Building a superpotential for the Cornell potential for bottomonium, one function at a time

In the continuum in three dimensions, H = −0.2∇² + V(r), in GeV and GeV⁻¹, for two quarks of mass 5, with V(r) = −0.25/r + 0.2r. Bound the lowest level E with ℓ = 2 and with ℓ = 4 by factorizing H. Errors are relative to the kinetic energy.

Bounds are rounded outwards (lower ones down, upper ones up). Errors come from the printed numbers, unless stated otherwise; those marked "under" are worst cases, rounded up.

For ℓ = 2 and any φ(r), let A = d/dr − 3/r + φ. On reduced radial functions H = 0.2A†A + L, where L = V + 0.2(φ′ + 6φ/r − φ²), so E ≥ inf L (Barta), as A†A ≥ 0. If the solution of Au = 0 has a finite norm and energy, it gives the upper bound ⟨L⟩. Maximizing inf L is a convex problem. Of 32 candidate terms, each step adds the one that does best and can be rounded and proved in interval arithmetic, with near ties going to the shorter formula. A few of the others, picked by rank, are compared with it, using unrounded and uncertified optima. The tables give each step's bounds, L at a few radii, and the time to round and prove the lower bound. Errors are measured from the middle of the node count's interval.

1. Alone, √(0.5 + r) leaves an error of 6.8%. Using a constant instead would make it 2.9 times as large, and using 1/(10 + r) instead would make it 3.9 times as large. With φ = 0.7√(0.5 + r), L = −0.25/r − 0.049 + 0.102r + 0.84√(0.5 + r)/r + 0.07/√(0.5 + r) ≥ 0.728, tightest at r ≈ 2.5. Here u = r³ exp(−7(0.5 + r)^(3/2)/15).
2. Adding r/(100 + r²) removes 97% of the error. That gain would be 99% as large with r e^(−0.01r²), 77% with a constant and under 1% with 1/r. With φ = 0.365√(0.5 + r) + 24.16r/(100 + r²), L = −0.25/r − 0.0133225 + 0.173355r + 0.438√(0.5 + r)/r + 0.0365/√(0.5 + r) − 3.52736r√(0.5 + r)/(100 + r²) + 33.824/(100 + r²) − 126.40512r²/(100 + r²)² ≥ 0.74885, tightest at r ≈ 1.8 and 3.3. Here u = r³ (100 + r²)^(−12.08) exp(−73(0.5 + r)^(3/2)/300).
3. Adding r e^(−0.25r²) removes 58% of the error. That gain would be 80% as large with e^(−0.1r), 14% with r/(0.25 + r²) and under 1% with 1/r. With φ = 0.316√(0.5 + r) + 27.21r/(100 + r²) + 0.0241r e^(−0.25r²), φ′ = 0.158/√(0.5 + r) − 27.21(10 + r)(r − 10)/(100 + r²)² + 0.01205(2 − r²)e^(−0.25r²) and L ≥ 0.74928, tightest at r ≈ 1.3 and 3.1.
4. Adding r e^(−0.01r²) removes 55% of the error. That gain would be 80% as large with r/√(0.25 + r²). With φ = 0.312√(0.5 + r) + 46r/(100 + r²) + 0.027r e^(−0.25r²) − 0.18563r e^(−0.01r²), φ′ = 0.156/√(0.5 + r) − 46(10 + r)(r − 10)/(100 + r²)² + 0.0135(2 − r²)e^(−0.25r²) + 0.0037126(r² − 50)e^(−0.01r²) and L ≥ 0.74945, tightest at r ≈ 2.2 and 3.8.
5. Adding 1/(2 + r) removes 57% of the error. That gain would be 97% as large with e^(−0.5r). With φ = 0.39√(0.5 + r) + 53.6r/(100 + r²) + 0.0154r e^(−0.25r²) − 0.30387r e^(−0.01r²) − 0.1348/(2 + r), φ′ = 0.195/√(0.5 + r) − 53.6(10 + r)(r − 10)/(100 + r²)² + 0.0077(2 − r²)e^(−0.25r²) + 0.0060774(r² − 50)e^(−0.01r²) + 0.1348/(2 + r)² and L ≥ 0.749529, tightest at r ≈ 2.2 and 3.7.

A validated node count gives 0.749587684 < E < 0.749587685, with a kinetic energy near 0.319.
step | lower | error | upper | error | L(1) | L(1.8) | L(2.6) | L(3.5) | L(5) | time
1 | 0.728 | 6.8% | 0.7512 | 0.51% | 0.889 | 0.750 | 0.729 | 0.752 | 0.835 | 20 ms
2 | 0.74885 | 0.23% | 0.749600 | 0.0039% | 0.75600 | 0.74886 | 0.74919 | 0.74899 | 0.7619 | 70 ms
3 | 0.74928 | 0.096% | 0.7495948 | 0.0022% | 0.74955 | 0.74933 | 0.74929 | 0.74937 | 0.75905 | 0.1 s
4 | 0.74945 | 0.043% | 0.74958861 | 0.00029% | 0.74954 | 0.74951 | 0.74952 | 0.74951 | 0.75283 | 0.2 s
5 | 0.749529 | 0.018% | 0.74958787 | 0.000058% | 0.749573 | 0.749547 | 0.749553 | 0.749540 | 0.75127 | 0.4 s

Refitting without one term multiplies the final unrounded error by 8.2 (√(0.5 + r)), 8.1 (r/(100 + r²)), 4.9 (r e^(−0.25r²)), 4.0 (r e^(−0.01r²)) and 2.4 (1/(2 + r)). At step 3 the dual optimum (uncertified), the lowest-energy distribution that these terms can't rule out, puts probabilities 0.174, 0.024 and 0.802 at r ≈ 1.28, 2.41 and 2.99. Its ⟨r⟩ ≈ 2.68 and ⟨V⟩ ≈ 0.432 compare with the true 2.67 and 0.431.

For ℓ = 4, L = V + 0.2(φ′ + 10φ/r − φ²).

1. Alone, √(1 + r) leaves an error of 5.7%. Using a constant instead would make it 2.4 times as large, and using 1/(10 + r) instead would make it 3.3 times as large. With φ = 0.66√(1 + r), L = −0.25/r − 0.08712 + 0.11288r + 1.32√(1 + r)/r + 0.066/√(1 + r) ≥ 1.066, tightest at r ≈ 3.7. Here u = r⁵ exp(−0.44(1 + r)^(3/2)).
2. Adding e^(−0.1r) removes 99% of the error. That gain would be 99% as large with r/√(100 + r²). With φ = 0.898√(1 + r) − 0.773e^(−0.1r), L = −0.25/r − 0.1612808 + 0.0387192r + 1.796√(1 + r)/r + 0.2776616√(1 + r)e^(−0.1r) − 1.546e^(−0.1r)/r + 0.01546e^(−0.1r) + 0.0898/√(1 + r) − 0.1195058e^(−0.2r) ≥ 1.089, tightest at r ≈ 3.8. Here u = r⁵ exp(−449(1 + r)^(3/2)/750 − 7.73e^(−0.1r)).
3. Adding r/(1 + r²) removes 96% of the error. That gain would be 99.7% as large with r e^(−r). With φ = 0.8979√(1 + r) − 0.76034e^(−0.1r) − 0.03788r/(1 + r²), φ′ = 0.44895/√(1 + r) + 0.076034e^(−0.1r) + 0.03788(1 + r)(r − 1)/(1 + r²)² and L ≥ 1.089291, tightest at r ≈ 3.2 and 5.2.

A validated node count gives 1.089301998 < E < 1.089302000, with a kinetic energy near 0.410.
step | lower | error | upper | error | L(2) | L(2.8) | L(3.7) | L(4.7) | L(6) | time
1 | 1.066 | 5.7% | 1.0916 | 0.56% | 1.195 | 1.092 | 1.067 | 1.088 | 1.156 | 20 ms
2 | 1.089 | 0.074% | 1.08930266 | 0.00016% | 1.09180 | 1.08949 | 1.08901 | 1.08915 | 1.08952 | 70 ms
3 | 1.089291 | 0.0027% | 1.0893019998 | under 5×10⁻⁷% | 1.089365 | 1.089301 | 1.089297 | 1.089298 | 1.089329 | 0.2 s

At step 3 the dual optimum (uncertified), the lowest-energy distribution that these terms can't rule out, puts probabilities 0.018, 0.733 and 0.249 at r ≈ 1.30, 3.31 and 5.21. Its ⟨r⟩ ≈ 3.75 and ⟨V⟩ ≈ 0.679 compare with the true 3.75 and 0.679.

These factorizations alone put the excitation energy between 0.339703 and 0.339773.